Casimir bounds for a Heisenberg magnet on the complete bipartite graph of 2 + 3 sites

Site i has spin sᵢ and spin vector Sᵢ (ħ = 1). Enclose the lowest eigenvalue E₀ of
  (a) H = S₁·S₃ + S₁·S₄ + S₁·S₅ + S₂·S₃ + S₂·S₄ + S₂·S₅, with spin 1 on sites 1 and 2; 1/2 on sites 3, 4 and 5
  (b) H = S₁·S₃ + S₁·S₄ + S₁·S₅ + S₂·S₃ + 2S₂·S₄ + S₂·S₅, with all spins 1/2

(a) Giving each term its own lowest eigenvalue, E₀ ≥ −6. Larger blocks can do better, and the addition of angular momenta solves some of them.

If the spins of two groups of sites add up to p ≥ q, the scalar product of their spin vectors is at least −q(p + 1). Allowing stars (a site with some of its neighbours), write H as the sum of the left sides in
  S₃·(S₁ + S₂) ≥ −(1/2)·3 = −3/2
  S₄·(S₁ + S₂) ≥ −3/2
  S₅·(S₁ + S₂) ≥ −3/2
So E₀ ≥ −9/2 = −4.5.

For an upper bound, take the state with
  S₃ + S₄ + S₅ (spin 3/2) and S₁ + S₂ (spin 2) coupled to spin 1/2 up, with scalar product −9/2 and ⟨S₁ᶻ⟩ = ⟨S₂ᶻ⟩ = 1/2, ⟨S₃ᶻ⟩ = ⟨S₄ᶻ⟩ = ⟨S₅ᶻ⟩ = −1/6
In a group of sites at its largest spin p, Sᵢ acts as sᵢ/p times the group's spin, and an inner bond gives sᵢsⱼ. The moments follow from a rule: if spins p and q are coupled to total spin S with Sᶻ = S, the first has the mean z component [S(S+1) + p(p+1) − q(q+1)]/(2S + 2). This gives ⟨H⟩ = −3/4 − 3/4 − 3/4 − 3/4 − 3/4 − 3/4 = −9/2 = −4.5. The bounds meet, so E₀ = −9/2 = −4.5.

(b) Term by term, E₀ ≥ −21/4.

Allowing stars, write H as the sum of the left sides in
  S₂·S₄ ≥ −(1/2)·(3/2) = −3/4
  S₁·(S₃ + S₄ + S₅) ≥ −(1/2)·(5/2) = −5/4
  S₂·(S₃ + S₄ + S₅) ≥ −5/4
The shared terms add up: 1 + 1 = 2 for S₂·S₄. So E₀ ≥ −13/4 = −3.25. Allowing bipartite blocks (two groups with every bond between them) gains nothing.

For an upper bound, take 3a + 2b + 2c, where a = (1,3)(2,4), b = (1,4)(2,5), c = (1,5)(2,3) are products of singlets (↑↓ − ↓↑)/√2, with the free spin up. Between two of them, Sᵢ·Sⱼ is −3/4 or 3/4 times the overlap if their bonds link i to j in an odd or even number of steps, and otherwise 0. So
  ⟨a|H|a⟩ = (3/4)(−1 − 2) = −9/4
  ⟨a|b⟩ = 1/4, ⟨a|H|b⟩ = (3/16)(−1 − 1 − 1 − 1 − 2 − 1) = −21/16
  ⟨a|c⟩ = 1/4, ⟨a|H|c⟩ = (3/16)(−1 − 1 − 1 − 1 − 2 − 1) = −21/16
  ⟨b|H|b⟩ = (3/4)(−1 − 1) = −3/2
  ⟨b|c⟩ = 1/4, ⟨b|H|c⟩ = (3/16)(−1 − 1 − 1 − 1 − 2 − 1) = −21/16
  ⟨c|H|c⟩ = (3/4)(−1 − 1) = −3/2
and ⟨H⟩ = [9·(−9/4) + 12·(−21/16) + 12·(−21/16) + 4·(−3/2) + 8·(−21/16) + 4·(−3/2)]/[9 + 12·(1/4) + 12·(1/4) + 4 + 8·(1/4) + 4] = −2.97.

Hence −3.25 ≤ E₀ ≤ −2.97, a gap of 9.4% of the trial energy's depth below the spectrum's mean (at 0). Numerically (uncertified) E₀ ≈ −3.0023, so the lower bound has 88% of the slack.